Extended Bose–Hubbard model on the Laves graph at fixed chemical potential: moment bootstrap

Each site of the infinite Laves graph (the cubic (10,3)-a net) holds any number of bosons, n = b†b. A site has 3 neighbours.
H = −Σ_⟨ij⟩ (b_i†b_j + h.c.) + Σ_⟨ij⟩ n_i n_j + (5/2) Σ n_i(n_i − 1) − 7 Σ n_i.
Bound e, the lowest energy per site over all particle numbers.

Bounds and proved ranges are rounded outwards (lower ends down, upper ends up). Gaps come from the rounded bounds.

For a first lower bound, dropping (b_i − b_j)†(b_i − b_j) ≥ 0 and n_i n_j ≥ 0 from every bond leaves (5/2)n(n − 1) − 10n on each site. For n = 0, 1, 2, … this convex function starts 0, −10, −15, −15, −10, so e ≥ −15.

Trial states give the upper bounds −7.596 from a mean-field product with ⟨n⟩ = 1.44 and |⟨b⟩| = 1.10; −7.738 from a product of clusters of 4 sites.

The bootstrap works with the moments of a large periodic lattice's ground state, which stays a ground state when averaged over the space group, complex conjugation and the global phase. Let 1 be a neighbour of site 0, and average over the choices. Then
e = −7⟨n⟩ + (5/2)⟨b†²b²⟩ − 3⟨b₀†b₁⟩ + (3/2)⟨n₀n₁⟩.
Minimizing this under constraints that the ground state obeys gives a lower bound. For any operators O, the matrix ⟨O†O′⟩ is positive (positivity), and ⟨[H, O]⟩ = 0 (stationarity). As no O can lower the energy, the matrix G(O, O′) = ½⟨O†[H, O′] + O′†[H, O]⟩ is positive too (stability). For example,
G(b, b) = 7⟨n⟩ − 5⟨b†²b²⟩ + 3⟨b₀†b₁⟩ − 3⟨n₀n₁⟩
G(b†, b†) = −7 + 6⟨n⟩ + 5⟨b†²b²⟩ − 3⟨b₀†b₁⟩ + 3⟨n₀n₁⟩
G(n, n) = 3⟨b₀†b₁⟩
G(b², b²) = 9⟨b†²b²⟩ − 10⟨b†³b³⟩ + 6⟨b₀†²b₀b₁⟩ − 6⟨b₀†²b₁†b₀²b₁⟩
G(b†b², b†b²) = 2⟨b†²b²⟩ − 8⟨b†³b³⟩ − 5⟨b†⁴b⁴⟩ + 6⟨b₀†²b₀b₁⟩ − 3⟨b₀†²b₁†b₀²b₁⟩ + 3⟨b₀†³b₀²b₁⟩ − 3⟨b₀†³b₁†b₀³b₁⟩
G(b†², b†²) = −18 + 36⟨n⟩ + 51⟨b†²b²⟩ + 10⟨b†³b³⟩ − 12⟨b₀†b₁⟩ + 24⟨n₀n₁⟩ − 6⟨b₀†²b₀b₁⟩ + 6⟨b₀†²b₁†b₀²b₁⟩
G(b, b†b²) = 2⟨b†²b²⟩ − 5⟨b†³b³⟩ + 3⟨b₀†²b₀b₁⟩ − 3⟨b₀†²b₁†b₀²b₁⟩

The first rung is positivity for the operators 1, b₀², b₀³, and b, b† and n on site 0 and its 3 neighbours. Later rungs add stationarity and stability, which grow with the moments in use, and these groups of operators with their adjoints (not counting any that the first rung has):
hops (24 operators): b_i†b_j, n_j on bonds with an end within one step
far (36 operators): b within three steps
two-step (18 operators): b_i†b_k for two-step paths that contain site 0
cubics (104 operators): b_i, n_i b_i, n_i b_j, b_i†b_j² on the hops' bonds
pairs (37 operators): b_i², b_i b_j there
quartics (55 operators): b_i†²b_i², b_i†²b_i b_j, n_i n_j there
integers: ⟨O†(n₀ − m)(n₀ − m − 1)O′⟩ is positive, for m = 0…3 and O of degree 2 or less
Each dual certificate is checked in interval arithmetic. Its residual is controlled by a priori bounds ⟨b†ᵏbᵏ⟩ ≤ 3.0, 6.0, 9.9, 13, … for k = 1, 2, …, which follow from G(bᵏ, bᵏ) ≥ 0.

Each row keeps the earlier constraints. Where there was a choice, the first column shows the gap that each candidate would leave, and the best was taken. Gaps to −7.738 are relative to the size of the best trial state's hopping energy, which is 3.69.
gap if added | added | moments | largest matrix | e ≥ | gap | seconds (other candidates excluded)
– | first rung | 7 | 5 | −9.766 | 55% | 0.02
– | stationarity and stability | 15 | 5 | −9.766 | 55% | 0.02
hops 13%, far 55%, two-step 31%, cubics 30%, pairs 55%, quartics 49%, integers 48% | hops | 186 | 29 | −8.225 | 13% | 0.09
far 13%, two-step 12%, cubics 9.7%, pairs 10%, quartics 9.0%, integers 13% | quartics | 454 | 84 | −8.071 | 9.0% | 0.7
far 9.0%, two-step 8.4%, cubics 8.1%, pairs 9.0%, integers 8.8% | cubics | 1985 | 84 | −8.038 | 8.1% | 12
far 7.7%, two-step 7.7%, pairs 8.1%, integers 8.0% | two-step | 2300 | 102 | −8.021 | 7.7% | 19
far 7.2%, pairs 7.6%, integers 7.6% | far | 2725 | 102 | −8.004 | 7.2% | 25
pairs 7.2%, integers 7.2% | integers | 2798 | 102 | −8.003 | 7.2% | 27
– | pairs | 2957 | 102 | −8.003 | 7.2% | 45
The last rung has 150 stationarity equations. Its gap is 9.7%* without quartics, 9.5% without stability, 9.1% without hops, 8.2% without cubics, 7.7% without two-step, 7.6% without far, 7.4% without stationarity and still 7.2% without integers or without pairs. An asterisk means that the solver stalled short of the optimum, and the entry is the best that was certified with those constraints or some of them.

Some optimal moments of the first and last rungs follow. They are uncertified, and quantities at an optimum use their unrounded values. Extremizing a moment on the last rung, with the energy held below the best trial state's, proves a range for it. A dash marks a first-rung moment that isn't in e, or a range that wasn't calculated.
moment | first rung | last rung | proved range
⟨n⟩ | 1.56 | 1.46 | 1.33 to 1.55
⟨b†²b²⟩ | 0.88 | 1.24 | 0.94 to 1.47
⟨b₀†b₁⟩ | 1.56 | 1.28 | 1.06 to 1.35
⟨n₀n₁⟩ | 2.441 | 1.978 | –
⟨b†³b³⟩ | – | 0.526 | –
At the last optimum, G(b, b†b²)² ≤ G(b, b) G(b†b², b†b²) reads 0.381² ≤ 1.95 × 2.43. The density is strictly between 1 and 2, which excludes a Mott insulator of integer filling. In all, −8.003 ≤ e ≤ −7.738. Fitted to the last rung's moments, the operator A ≈ b₀ + 0.44n₀b₀ − 0.6 Σ_j b_j + 0.083n₀ Σ_j b_j − 0.01 Σ_j n_j b_j has ⟨A†A⟩ = 0.021 before rounding, against 1.5 for its first term alone, so its square is a nearly tight constraint.

With stationarity, stability, hops, quartics and cubics added, at other chemical potentials:
coefficient of Σ n | e ≥ | trial state's e | ⟨n⟩
−9/2 | −4.79 | −4.52 | 0.99 to 1.25
−23/4 | −6.32 | −6.03 | 1.15 to 1.40
−33/4 | −9.97 | −9.64 | 1.47 to 1.72
−19/2 | −12.09 | −11.75 | 1.64 to 1.88